H₄³⁺ as a regular tetrahedron: a lower bound from the local energy, built term by term

An electron moves around these fixed nuclei, with positions (x, y, z) in bohr:
  1: charge 1 at (0.9, 0, 0.64)
  2: charge 1 at (0, 0.9, −0.64)
  3: charge 1 at (0, −0.9, −0.64)
  4: charge 1 at (−0.9, 0, 0.64)
E is the ground-state energy. In atomic units, without the constant repulsion between the nuclei, H = −∇²/2 + V, where V is the sum over the nuclei of −(charge)/(distance from the nucleus). Write Δ for ∇².
A variational calculation with many Gaussians gives E ≈ −2.5156 (computed). The task is to prove a lower bound without a basis set.

Terms that are alike share a coefficient, and are written as sums:
  Σ is over all the nuclei
  Σ_K is over the pairs (1, 2), (1, 3), (1, 4), (2, 3), (2, 4) and (3, 4), 1.8 apart
  Σ_T is over the triples (1, 2, 3), (1, 2, 4), (1, 3, 4) and (2, 3, 4)
Inside a sum, a, b and d are the electron's distances from the first, second and third nucleus. So |∇a| = 1 and Δa = 2/a, and c = ∇a·∇b is the cosine of the angle between the directions to the two nuclei. Also r² = x² + y² + z².

The local energy of φ = exp(−S) is
  W = Hφ/φ = V + ΔS/2 − |∇S|²/2.
For any state ψ, integration by parts gives ⟨ψ|H − W|ψ⟩ = ∫|∇ψ − ψ∇φ/φ|²/2 ≥ 0, so E ≥ inf W (Barta's inequality). Here S must be finite inside the region. It may have cusps, but no kink across a surface, which would add a delta function to W. W is concave in the coefficients of S, so optimizing them is a convex problem with one constraint for each configuration, and only a few constraints are active. Adding a multiple of f to S changes W at the rate Δf/2 − ∇S·∇f. It can raise the best bound by at most its coefficient times the sum of these rates, weighted by the active constraints' Lagrange multipliers. Limits are for ε → 0⁺. Where W diverges, the constraint is that its leading coefficient is not negative, and the rates are those of that coefficient. The rates use the printed coefficients. Multipliers and optimized values are only computed. The multipliers add up to 1, apart from those where W diverges, and negligible ones are left out. “Proved” means that W ≥ the bound was verified for all configurations by interval arithmetic on boxes, with 1/r as a coordinate far away, and with each pole bounded through its coefficient. Proved bounds are rounded down, and the gaps and their percentages come from the bounds and E as printed.

Start with S = α Σ(a), a product of orbitals on all the nuclei. W's poles at the nuclei must not be negative, so α ≥ 1. But far away all the ∇a are parallel, so |∇S|² tends to at least 16, and the best bound is only −8. S needs each cusp only near its own nucleus.

Each new term comes from a scan of simple ones, with additive constants sized from the variational calculation. Every candidate in turn is added, with all the coefficients roughly optimized, and one is picked by how close its bound comes to the computed E, with a penalty for a long formula. The other candidates shown are sampled afterwards, favouring those that gain, but leaving out any that beat it or nearly tie. Pairs of the candidates shown are tried too, though some may be skipped. A pair is kept only if it looks clearly better than those tried that include the term picked and have no tiny coefficient. The search also tries dropping a term that it added earlier, or changing any additive constant in it. These tries are reported only when they are adopted.

Round 1. About 55 candidates are tried for a term βf, including these:
  f = ln(Σ(exp(−a))), for which, with m for the sum, ∇m = Σ((−exp(−a))∇a), Δm = Σ((1 − 2/a) exp(−a)) and Δf = Δm/m − |∇m|²/m².
  f = Σ_K(1/(a + b)), Δf = Σ_K(−2/(a(a + b)²) − 2/(b(a + b)²) + 4(1 + c)/(a + b)³).
  f = Σ_T(abd/(a + b + d)³).
  f = Σ(a²/(3 + a)), Δf = Σ(6/(3 + a) − 6a/(3 + a)² + 2a²/(3 + a)³).
  f = 1/Σ(1/(5 + a)), for which, with m for the sum, ∇m = Σ((−1/(5 + a)²)∇a), Δm = Σ(2/(5 + a)³ − 2/(a(5 + a)²)) and Δf = 2|∇m|²/m³ − Δm/m².
  f = Σ_K(ln(a² + b²)), Δf = Σ_K(12/(a² + b²) − 4a²/(a² + b²)² − 4b²/(a² + b²)² − 8abc/(a² + b²)²).
With all the coefficients optimized again:
  f | best β | bound
  ln(Σ(exp(−a))) | −1.4 | −2.58
  Σ_K(1/(a + b)) | −1.5 | −5.45
  Σ_T(abd/(a + b + d)³) | 5.9 | −3.27
  Σ(a²/(3 + a)) | −2.0 | −2.99
  1/Σ(1/(5 + a)) | 18 | −2.68
  Σ_K(ln(a² + b²)) | no gain (meaning under about 1% of what is left to gain)
Keep ln(Σ(exp(−a))), so that S = α Σ(a) + β ln(Σ(exp(−a))).
With β = −1.39 and α = 0.133, E ≥ −2.582 is proved, which leaves a gap of 0.066 to the computed E.
At the optimum, the active constraints are:
  (1) (0, 1.26, −0.9), 0.44 from nucleus 2: multiplier 0.38
  (2) (0, 0.8, 0.6), 1.2 from nuclei 1, 2 and 4: multiplier 0.32
  (3) (0, 0, 0), 1.1 from nuclei 1, 2, 3 and 4: multiplier 0.3

Round 2. About 50 candidates are tried for a term γf, including these:
  f = Σ_K((a − b)²), Δf = Σ_K(12 − 4a/b − 4b/a − 4c).
  f = √(3 + r²), Δf = 3/√(3 + r²) − r²/((3 + r²)√(3 + r²)).
  f = ln(Σ(1/(0.5 + a)⁴)), for which, with m for the sum, ∇m = Σ((−4/(0.5 + a)⁵)∇a), Δm = Σ(20/(0.5 + a)⁶ − 8/(a(0.5 + a)⁵)) and Δf = Δm/m − |∇m|²/m².
  f = Σ_T(abd/(a + b + d)³).
  f = Σ_K(1/(a + b)).
  f = Σ_K(ab/(0.3 + a + b)), Δf = Σ_K(2a/(b(0.3 + a + b)) + 2b/(a(0.3 + a + b)) + 2c/(0.3 + a + b) − 2a(2 + c)/(0.3 + a + b)² − 2b(2 + c)/(0.3 + a + b)² + 4ab(1 + c)/(0.3 + a + b)³).
  f = Σ(a²/(1 + a)), Δf = Σ(6/(1 + a) − 6a/(1 + a)² + 2a²/(1 + a)³).
The rates are left out, because not all their weighted sums are reliable.
With all the coefficients optimized again:
  f | best γ | bound
  Σ_K((a − b)²) | 0.0034 | −2.577
  √(3 + r²) | 0.76 | −2.539
  ln(Σ(1/(0.5 + a)⁴)) | 0.011 | −2.567
  Σ_T(abd/(a + b + d)³) | −0.31 | −2.568
  Σ_K(1/(a + b)) | 0.070 | −2.577
  Σ_K(ab/(0.3 + a + b)) | −0.045 | −2.573
  Σ(a²/(1 + a)) | 0.091 | −2.565
Keep √(3 + r²), so that S = α Σ(a) + β ln(Σ(exp(−a))) + γ√(3 + r²).
With γ = 0.76, β = −1.587 and α = −0.0605, E ≥ −2.54 is proved, which leaves a gap of 0.024.
At the optimum, the active constraints are:
  (1) (1.4, 0, −1), 1.7 from nuclei 1, 2 and 3: multiplier 0.5
  (2) (0, 0, 0), 1.1 from nuclei 1, 2, 3 and 4: multiplier 0.39
  (3) (0, 1.03, −0.73), 0.16 from nucleus 2: multiplier 0.11

Round 3. About 35 candidates are tried for a term δf, including these:
  f = Σ(1/(0.3 + a²)), Δf = Σ(8a²/(0.3 + a²)³ − 6/(0.3 + a²)²).
  f = Σ_K(1/(a + b)).
  f = Σ_K(1/(3 + ab)), Δf = Σ_K(−2a/(b(3 + ab)²) − 2b/(a(3 + ab)²) − 2c/(3 + ab)² + 2a²/(3 + ab)³ + 2b²/(3 + ab)³ + 4abc/(3 + ab)³).
  f = Σ_K((a − b)⁴), Δf = Σ_K(8(a − b)³/a − 8(a − b)³/b + 24(1 − c)(a − b)²).
With all the coefficients optimized again:
  f | rates at (1), (2), (3) | weighted sum | best δ | bound
  Σ(1/(0.3 + a²)) | 1.6, 0.36, −19 | −1.1 | −0.00034 | −2.5391
  Σ_K(1/(a + b)) | 0.98, −1.5, −0.75 | −0.18 | −0.0095 | −2.5380
  Σ_K(1/(3 + ab)) | 0.57, −0.43, −2.0 | −0.10 | −0.19 | −2.5274
  Σ_K((a − b)⁴) | −0.19, 0, −350 | −39 | −0.00076 | −2.5189
Keep Σ_K((a − b)⁴), so that S = α Σ(a) + β ln(Σ(exp(−a))) + γ√(3 + r²) + δ Σ_K((a − b)⁴).
With δ = −0.00076, γ = 0.8, β = −1.496 and α = −0.0491, E ≥ −2.519 is proved, which leaves a gap of 0.0034.
At the optimum, the active constraints are:
  (1) (0, 0, 0.93), 0.95 from nuclei 1 and 4: multiplier 0.57
  (2) (0, 1.3, 1), 1.6 from nuclei 1 and 4: multiplier 0.24
  (3) (1, 0, 1), 0.37 from nucleus 1: multiplier 0.12
  (4) (0, 0.67, −0.56), 0.24 from nucleus 2: multiplier 0.07

Round 4. About 30 candidates are tried for a term ηf, including these:
  f = 1/(1 + r²), Δf = 8r²/(1 + r²)³ − 6/(1 + r²)².
  f = 1/(3 + r²), Δf = 8r²/(3 + r²)³ − 6/(3 + r²)².
  f = Σ_K(ab/(0.3 + a + b)).
  f = Σ(ln(1 + a²)), Δf = Σ(6/(1 + a²) − 4a²/(1 + a²)²).
With all the coefficients optimized again:
  f | rates at (1), (2), (3), (4) | weighted sum | best η | bound
  1/(1 + r²) | 0.19, 0.37, 0.48, −0.44 | 0.22 | 0.0050 | −2.5182
  1/(3 + r²) | −0.021, 0.13, 0.13, −0.16 | 0.024 | 0.027 | −2.5185
  Σ_K(ab/(0.3 + a + b)) | 0.32, −2.5, −0.017, 7.4 | 0.098 | 0.0022 | −2.5188
  Σ(ln(1 + a²)) | 0.85, −2.9, −1.1, 4.1 | −0.057 | −0.0011 | −2.5189
Keep 1/(1 + r²), so that S = α Σ(a) + β ln(Σ(exp(−a))) + γ√(3 + r²) + δ Σ_K((a − b)⁴) + η/(1 + r²).
With η = 0.005, δ = −0.0008, γ = 0.78, β = −1.487 and α = −0.04256, E ≥ −2.5183 is proved, which leaves a gap of 0.0027.
At the optimum, the active constraints are:
  (1) (0, 0, −0.76), 0.91 from nuclei 2 and 3: multiplier 0.41
  (2) (0, 1.3, −1.1), 0.61 from nucleus 2: multiplier 0.29
  (3) (0.57, 0, 0.45), 0.38 from nucleus 1: multiplier 0.16
  (4) (1.4, 0, −1), 1.7 from nuclei 1, 2 and 3: multiplier 0.14

Round 5. About 25 candidates are tried for a term ζf, including these:
  f = ln(Σ(1/(2 + a²))), for which, with m for the sum, ∇m = Σ((−2a/(2 + a²)²)∇a), Δm = Σ(8a²/(2 + a²)³ − 6/(2 + a²)²) and Δf = Δm/m − |∇m|²/m².
  f = Σ(ln(0.3 + a)), Δf = Σ(2/(a(0.3 + a)) − 1/(0.3 + a)²).
  f = ln(Σ(1/(0.5 + a)²)), for which, with m for the sum, ∇m = Σ((−2/(0.5 + a)³)∇a), Δm = Σ(6/(0.5 + a)⁴ − 4/(a(0.5 + a)³)) and Δf = Δm/m − |∇m|²/m².
  f = Σ_K(1/(1 + ab)), Δf = Σ_K(−2a/(b(1 + ab)²) − 2b/(a(1 + ab)²) − 2c/(1 + ab)² + 2a²/(1 + ab)³ + 2b²/(1 + ab)³ + 4abc/(1 + ab)³).
  f = Σ_K(ln(0.3 + ab)), Δf = Σ_K(2a/(b(0.3 + ab)) + 2b/(a(0.3 + ab)) + 2c/(0.3 + ab) − a²/(0.3 + ab)² − b²/(0.3 + ab)² − 2abc/(0.3 + ab)²).
  f = Σ_K(1/(0.3 + ab)), Δf = Σ_K(−2a/(b(0.3 + ab)²) − 2b/(a(0.3 + ab)²) − 2c/(0.3 + ab)² + 2a²/(0.3 + ab)³ + 2b²/(0.3 + ab)³ + 4abc/(0.3 + ab)³).
With all the coefficients optimized again:
  f | rates at (1), (2), (3), (4) | weighted sum | best ζ | bound
  ln(Σ(1/(2 + a²))) | −0.29, 0.32, −0.64, 0.63 | −0.040 | −0.0090 | −2.51799
  Σ(ln(0.3 + a)) | 0.677, −2.37, 3.41, −1.86 | −0.12 | −0.0064 | −2.51778
  ln(Σ(1/(0.5 + a)²)) | 0.20, 1.2, −2.0, 0.97 | 0.25 | 0.0029 | −2.51777
  Σ_K(1/(1 + ab)) | −0.24, 2.4, −3.1, 1.4 | 0.30 | 0.0034 | −2.51752
  Σ_K(ln(0.3 + ab)) | 1.9, −8.0, 10, −6.0 | −0.78 | −0.00083 | −2.51773
  Σ_K(1/(0.3 + ab)) | 0.12, 5.9, −6.5, 2.1 | 1.0 | 0.00015 | −2.51808
Keep Σ_K(1/(1 + ab)), so that S = α Σ(a) + β ln(Σ(exp(−a))) + γ√(3 + r²) + δ Σ_K((a − b)⁴) + η/(1 + r²) + ζ Σ_K(1/(1 + ab)).
With ζ = 0.0034, η = 0.006, δ = −0.00086, γ = 0.704, β = −1.463 and α = −0.02073, E ≥ −2.51759 is proved, which leaves a gap of 0.0020.

In all, S = −0.02073 Σ(a) − 1.463 ln(Σ(exp(−a))) + 0.704√(3 + r²) − 0.00086 Σ_K((a − b)⁴) + 0.006/(1 + r²) + 0.0034 Σ_K(1/(1 + ab))
gives E ≥ −2.51759. The gap is 0.079% of the binding energy, −E.